Bounds on the spin states of a linear bridge between formally t₂g² and t₂g⁴ ions

The cluster has eight orbitals and 10 electrons, with model parameters in eV:
- ion A: orbitals xz, yz and xy at ε = −2.4, with yz raised by 0.5; U = 4, J = 0.6
- ligand L: orbitals x and y at ε = 0; no interaction
- ion B: orbitals xz, yz and xy at ε = −9.8, with xz and yz raised by 0.5; U = 4, J = 0.6
Each atom has Σ εᵢnᵢ + U Σ nᵢ↑nᵢ↓, plus Kanamori's (U − 5J/2)nᵢnⱼ − 2J Sᵢ·Sⱼ + J(c†ᵢ↑c†ᵢ↓cⱼ↓cⱼ↑ + h.c.) for each pair of its orbitals. The hopping −t Σσ (c†ᵢσ cⱼσ + h.c.) has t = 0.5 for A(xz)–L(x), A(yz)–L(y), B(xz)–L(x) and B(yz)–L(y).

E(S) is this finite model's lowest energy with total spin S, measured from −24.6 eV, the rounded minimum without hopping. Which spin is lowest, and how much of the Hilbert space does a proof need?

Bounds are rounded outwards (lower ones down, upper ones up, after a tiny safety margin that can shift even round values). Unless stated otherwise, differences and percentages come from the printed numbers.

Write n(s) for an atom with n electrons and spin s. The atomic multiplets used below are
- A: 1(1/2) at −2.4; 2(1) at −2.6 and −2.1; 2(0) at −1.4; 3(3/2) at −0.1; 3(1/2) at 1.519 and 1.7
- L: 0 for any filling
- B: 4(1) at −22; 4(0) at −20.8; 5(1/2) at −19.5

Sort the states of spin S into classes by the multiplet on each atom. If a state's parts have lengths xₖ, then ⟨H⟩ ≥ Σ fₖxₖ² − 2Σ τₖₗxₖxₗ, where fₖ is class k's atomic energy and τₖₗ, for l < k, is the norm of the hopping between two classes. So this comparison matrix's lowest eigenvalue bounds E(S) from below. H also conserves the parity of the electron count in each of {A(xz), L(x), B(xz)}, {A(yz), L(y), B(yz)}, A(xy) and B(xy), so each parity sector can have its own matrix, and E(S) is at least the least of their bounds. Numerically a lowest state lies in (even, odd, odd, even) for S = 0, 1 and 2. There the matrix has 89 classes for S = 0, 105 classes for S = 1 and 38 classes for S = 2, of which the table lists the main ones.

class | A L B | f | τ to earlier rows, S = 0 | τ to earlier rows, S = 1 | τ to earlier rows, S = 2 | x² at the bound, S = 0 | true weight
1 | 2(1) 4(0) 4(1) | 0 | – | – | – | 0.853 | 0.869
2 | 2(0) 4(0) 4(1) | 1.2 | no such state | – | no such state | – | –
3 | 2(1) 4(0) 4(0) | 1.2 | no such state | – | no such state | – | –
4 | 2(1) 4(0) 4(0) | 1.7 | no such state | – | no such state | – | –
5 | 2(1) 3(1/2) 5(1/2) | 2.5 | 0.707 to 1 | 0.707 to 1, 0.707 to 3 | 0.707 to 1 | 0.073 | 0.065
6 | 3(3/2) 3(1/2) 4(1) | 2.5 | 0.577 to 1 | 0.577 to 1 | 0.577 to 1 | 0.039 | 0.039
7 | 1(1/2) 4(0) 5(1/2) | 2.7 | 0.612 to 5 | 0.612 to 5 | no such state | 0.004 | 0.002
8 | 2(1) 3(1/2) 5(1/2) | 3 | 0.612 to 7 | 0.707 to 4, 0.612 to 7 | – | 0.001 | 0.0002
9 | 3(3/2) 3(1/2) 4(0) | 3.7 | no such state | 0.577 to 3, 0.577 to 4 | – | – | –
10 | 3(1/2) 3(1/2) 4(1) | 4.119 | 0.453 to 1 | 0.453 to 1, 0.453 to 2 | 0.453 to 1 | 0.011 | 0.010
11 | 3(1/2) 3(1/2) 4(1) | 4.3 | 0.408 to 1 | 0.408 to 1, 0.707 to 2 | 0.408 to 1 | 0.008 | 0.008
12 | 3(3/2) 2(0) 5(1/2) | 5 | no such state | 0.500 to 5, 0.750 to 6, 0.500 to 8, 0.500 to 9 | 0.500 to 5, 0.750 to 6, 0.500 to 8, 0.500 to 9 | – | –
13 | 3(3/2) 2(1) 5(1/2) | 5 | 0.577 to 5, 0.500 to 6, 0.577 to 8 | 0.577 to 5, 0.500 to 6, 0.577 to 8, 0.612 to 9 | 0.456 to 5, 0.500 to 6, 0.456 to 8, 0.612 to 9 | 0.003 | 0.002
14 | 3(1/2) 2(0) 5(1/2) | 6.8 | 0.500 to 5, 0.500 to 8, 0.750 to 11 | 0.500 to 5, 0.500 to 8, 0.750 to 11 | no such state | 0.001 | 0.0006
the rest | … | … | … | … | … | 0.007 | 0.004

With their entries unrounded, the whole matrices' lowest eigenvalues are at least −0.4310, −0.5350 and −0.4289. Next, keep all states below a cut in f. Alone they give an upper bound. Keeping their coupling to the rest, whose own block is replaced by floors from its comparison matrix, gives a lower bound. For S = 0 the cuts keep 5, 36, 187, 459 and 850 of 1176 states. The last row is a verified diagonalization, and the others took 25 s in all.

method | E(0) | E(1) | E(2)
classes by charge alone | ≥ −0.6453 | ≥ −0.6452 | ≥ −0.5036
classes by multiplet | ≥ −0.5152 | ≥ −0.7036 | ≥ −0.5134
classes by multiplet and parity | ≥ −0.4310 | ≥ −0.5350 | ≥ −0.4289
cut at 1 eV | [−0.431, 0.001] | [−0.535, 0.001] | [−0.429, 0.001]
cut at 3 eV | [−0.431, −0.301] | [−0.522, −0.300] | [−0.429, −0.297]
cut at 6 eV | [−0.4221, −0.3898] | [−0.4195, −0.3907] | [−0.4120, −0.3922]
cut at 10 eV | [−0.4125, −0.4088] | [−0.4108, −0.4071] | [−0.4066, −0.4033]
cut at 16 eV | [−0.4122, −0.4121] | [−0.4104, −0.4102] | [−0.4063, −0.4062]
all states | [−0.41218, −0.41217] | [−0.41032, −0.41031] | [−0.40626, −0.40625]

For S = 0 the multiplet bound in the sector shown misses the last row's upper end by 0.01883 eV, or 4.6% of |E(0)|, which measures the gain from hopping. Making the true state's couplings between classes all negative accounts for 4% of the unrounded slack; that part is interference around loops of classes. Finer classes needn't help: for S = 1 and 2, splitting the charge classes by multiplet lowers the bound. The ground state is a singlet, as the same diagonalization puts the spins not shown at or above 2.016 eV, and the triplet is 1.85 to 1.87 meV higher. Given its upper bound, the rows down to the cut at 10 eV already exclude the other spins shown. Comparing the bounds by multiplet and parity with each other would wrongly favour S = 1. Successive intervals from S = 0 are in the ratio 1 : 2.18, where a Heisenberg coupling gives 1 : 2 and pure double exchange gives equal ones.

With every hopping scaled, the bound by multiplet and parity and a Lanczos vector give these brackets.

factor | E(0) | E(1) | E(2) | width/|E(0)|
0.25 | [−0.02685, −0.02677] | [−0.02720, −0.02677] | [−0.02686, −0.02675] | 0.30%
0.5 | [−0.1073, −0.1061] | [−0.1131, −0.1060] | [−0.1073, −0.1058] | 1.1%
1.5 | [−1.001, −0.893] | [−1.507, −0.885] | [−0.969, −0.864] | 12%
2 | [−1.906, −1.526] | [−2.957, −1.514] | [−1.724, −1.442] | 25%